Moment hierarchy for the spin-1/2 Heisenberg model on a modulated kagome lattice, J = (0.5, 0.8, 0.5, 1)

Spins 1/2 sit on an infinite kagome lattice with a periodic pattern of couplings. Its 2D cell has nine sites (A1 to A6, B1 to B3), and B3(1,−1) is B3 shifted by (1,−1) cells. Each cell's 18 bonds form four symmetry classes:
class 1, J₁ = 0.5: A1–A4, A2–A3, A5–A6 (making dimers)
class 2, J₂ = 0.8: A1–B3, A2–B2, A3–B2, A4–B3, A5–B1, A6–B1 (making three-site paths)
class 3, J₃ = 0.5: A1–B1, A2–B1, A3–B3(1,−1), A4–B2(0,1), A5–B2(−1,1), A6–B3(0,−1) (making three-site paths)
class 4, J₄ = 1: A1–A2, A3–A6(1,0), A4–A5(1,0) (making dimers)
H = Σ J Sᵢ·Sⱼ counts each bond once, with ħ = 1. Bound the ground-state energy per site, e.

Bounds and proved ranges are rounded outwards (lower ends down, upper ends up). Gaps and percentages come from the printed numbers.

Let c₁, c₂, c₃, c₄ be the means of ⟨S·S⟩ over each class. Then e = (1/6)c₁ + (8/15)c₂ + (1/3)c₃ + (1/3)c₄. Adding angular momenta shows −c₁ ≥ −1/4 on a bond, c₂ + c₄ ≥ −1 on a two-arm star (A1, A2, B3), c₁ + 2c₂ ≥ −3/4 on a triangle (A1, A4, B3) and 2c₃ + c₄ ≥ −3/4 on a triangle (A1, A2, B1). Multiplying by 1/60, 1/6, 11/60 and 1/6 and summing gives e ≥ −0.4334.

Any state bounds e from above. These repeat a unit along the given cell vectors, perhaps with commuting or disjoint gates on top, so that interval arithmetic can evaluate them on the infinite lattice.
optimized unit | repeated by | e ≤
18 unentangled spins | (1,0) (1,−2) | −0.1887
nine spins with 18 commuting gates exp(−iθSᶻSᶻ), one a bond, in local axes | (1,0) (0,1) | −0.3253
two 9-site clusters | (1,0) (1,−2) | −0.3557
two 9-site clusters joined by six 3-site gates | (1,0) (1,−2) | −0.3583

The matrix ⟨P†Q⟩ over any list of operators is positive semidefinite in every state. A ground state averaged over symmetries keeps its energy, so entries can be equated under translations and 6 point operations, and many vanish or coincide by spin symmetries and time reversal. Optimizing over the remaining entries, or moments, is a semidefinite program, whose dual certificate is verified in interval arithmetic. Lists are centred on A1 and B1, with 1 included, and reach is the sum of an operator's sites' distances from the centre, in bonds. For example, with A1, A4, B3 as sites 0 to 2, the matrix's real part, summed over components, includes
P \ Q | S₀ | S₁ | S₂ | iS₀×S₁ | iS₀×S₂
S₀ | 3/4 | c₁ | c₂ | −c₁ | −c₂
S₁ | c₁ | 3/4 | c₂ | c₁ | 0
S₂ | c₂ | c₂ | 3/4 | 0 | c₂
iS₀×S₁ | −c₁ | c₁ | 0 | 3/8 − (1/2)c₁ | (1/2)c₂
iS₀×S₂ | −c₂ | 0 | c₂ | (1/2)c₂ | 3/8 − (1/2)c₂

rung | operators added (how many at each centre) | moments | e ≥ | relative gap to −0.3583 | uncertified c₁, c₂, c₃, c₄ | seconds
1 | Sᵢ to reach 1 (5+5) | 10 | −0.5663 | 58% | 0.21, −0.60, −0.19, −0.66 | <0.1
2 | Sᵢ to reach 3 (27+27) | 75 | −0.5663 | 58% | 0.21, −0.60, −0.19, −0.66 | <0.1
3 | Sᵢ·Sⱼ on bonds to reach 4 (18+18) | 154 | −0.4511 | 26% | 0.19, −0.47, −0.05, −0.64 | <0.1
4 | Sᵢ×Sⱼ on bonds to reach 5 (34+34) | 504 | −0.4017 | 12% | 0.02, −0.38, −0.13, −0.48 | 0.2
5 | rank-2 SᵢSⱼ on bonds to reach 4 (18+18) | 504 | −0.4017 | 12% | 0.02, −0.38, −0.13, −0.48 | 0.3
6 | products of spins two steps apart to reach 2 (36+36) | 1107 | −0.3899 | 8.8% | 0.07, −0.39, −0.10, −0.48 | 1
7 | three-spin products to reach 2 (24+24) | 1270 | −0.3829 | 6.9% | 0.08, −0.38, −0.08, −0.49 | 2
8 | Sᵢ×Sⱼ on bonds to reach 6 (44+44); products of spins two steps apart to reach 3 (60+60); three-spin products to reach 5 (104+104) | 4429 | −0.3787 | 5.7% | 0.07, −0.37, −0.08, −0.50 | 26
Rank 2 is the symmetric traceless part of the tensor product, and pairs two steps apart get all three products. Three-spin products live on connected triples, as Sᵢ(Sⱼ·Sₖ) and Sᵢ·(Sⱼ×Sₖ). The levels of a two-arm star require c₂ + c₄ ≥ −1, but rungs 1, 2 and 3 have −1.26, −1.26 and −1.11. Rung 4 has −0.86.

Starting from rung 7's −0.3829, each group of operators is either dropped or extended by one shell, and the extensions' gains were used to choose rung 8:
operators | e ≥ if dropped | next reach (how many) | moments | e ≥ if extended
Sᵢ | −0.3890 | 4 (45+45) | 1711 | −0.3827
Sᵢ·Sⱼ on bonds | −0.3829 | 5 (34+34) | 1492 | −0.3828
Sᵢ×Sⱼ on bonds | −0.3900 | 6 (44+44) | 1502 | −0.3821
rank-2 SᵢSⱼ on bonds | −0.3829 | 5 (34+34) | 1492 | −0.3829
products of spins two steps apart | −0.3846 | 3 (60+60) | 1696 | −0.3823
three-spin products | −0.3899 | 3 (56+56) | 1450 | −0.3806
Of the extensions that were run, that of three-spin products gains most, 0.0023 or 9.3% of that rung's gap. Adding Sᵢ·Sⱼ on bonds gained 0.1152 at first, but none of that is lost by dropping them now.

Rung 8 raises the −0.4334 worked out above to −0.3787, with a separate certificate that isn't printed. So −0.3787 ≤ e ≤ −0.3583, which is 0.1696 to 0.1900 below the unentangled state's −0.1887. Diagonalizing 18 sites with periods (1,0) (1,−2) gives an uncertified −0.3682. Minimizing and maximizing a mean under rung 7 and e ≤ −0.3583 bounds it too.
symmetry-averaged mean | rung 8, uncertified | best trial state | proved range
c₁ | 0.073 | 0.053 | −0.164 to 0.219
c₂ | −0.374 | −0.339 | −0.471 to −0.233
c₃ | −0.075 | −0.028 | not run
c₄ | −0.499 | −0.531 | −0.647 to −0.320
S·S on A1–A3 (2 steps) | −0.061 | not run | −0.203 to 0.123
S·S on A1–A5 (2 steps) | 0.030 | not run | −0.161 to 0.197
S·S on A1–A6(1,0) (3 steps) | 0.028 | not run | ≥ −0.282
S·S on A1–B2(−1,1) (3 steps) | 0.007 | not run | not run
S·S on A1–A1(1,0) (4 steps) | −0.010 | not run | not run

At other values of the spin S, rung 7 and a state with commuting gates, its repeating unit and angles chosen afresh for each row, give these bounds, beside the rung's uncertified means, all divided by S²:
S | e/S² ≥ | e/S² ≤ | relative gap | c₁ | c₂ | c₃ | c₄ | S·S on A1–A3
1 | −1.1758 | −0.9908 | 19% | 0.31 | −1.22 | −0.29 | −1.44 | −0.15
3/2 | −1.0347 | −0.9061 | 14% | 0.33 | −1.08 | −0.27 | −1.26 | −0.16
2 | −0.9640 | −0.8660 | 11% | 0.34 | −1.02 | −0.27 | −1.17 | −0.17
5/2 | −0.9217 | −0.8425 | 9.4% | 0.35 | −0.98 | −0.26 | −1.11 | −0.18
3 | −0.8935 | −0.8270 | 8.0% | 0.36 | −0.95 | −0.26 | −1.08 | −0.19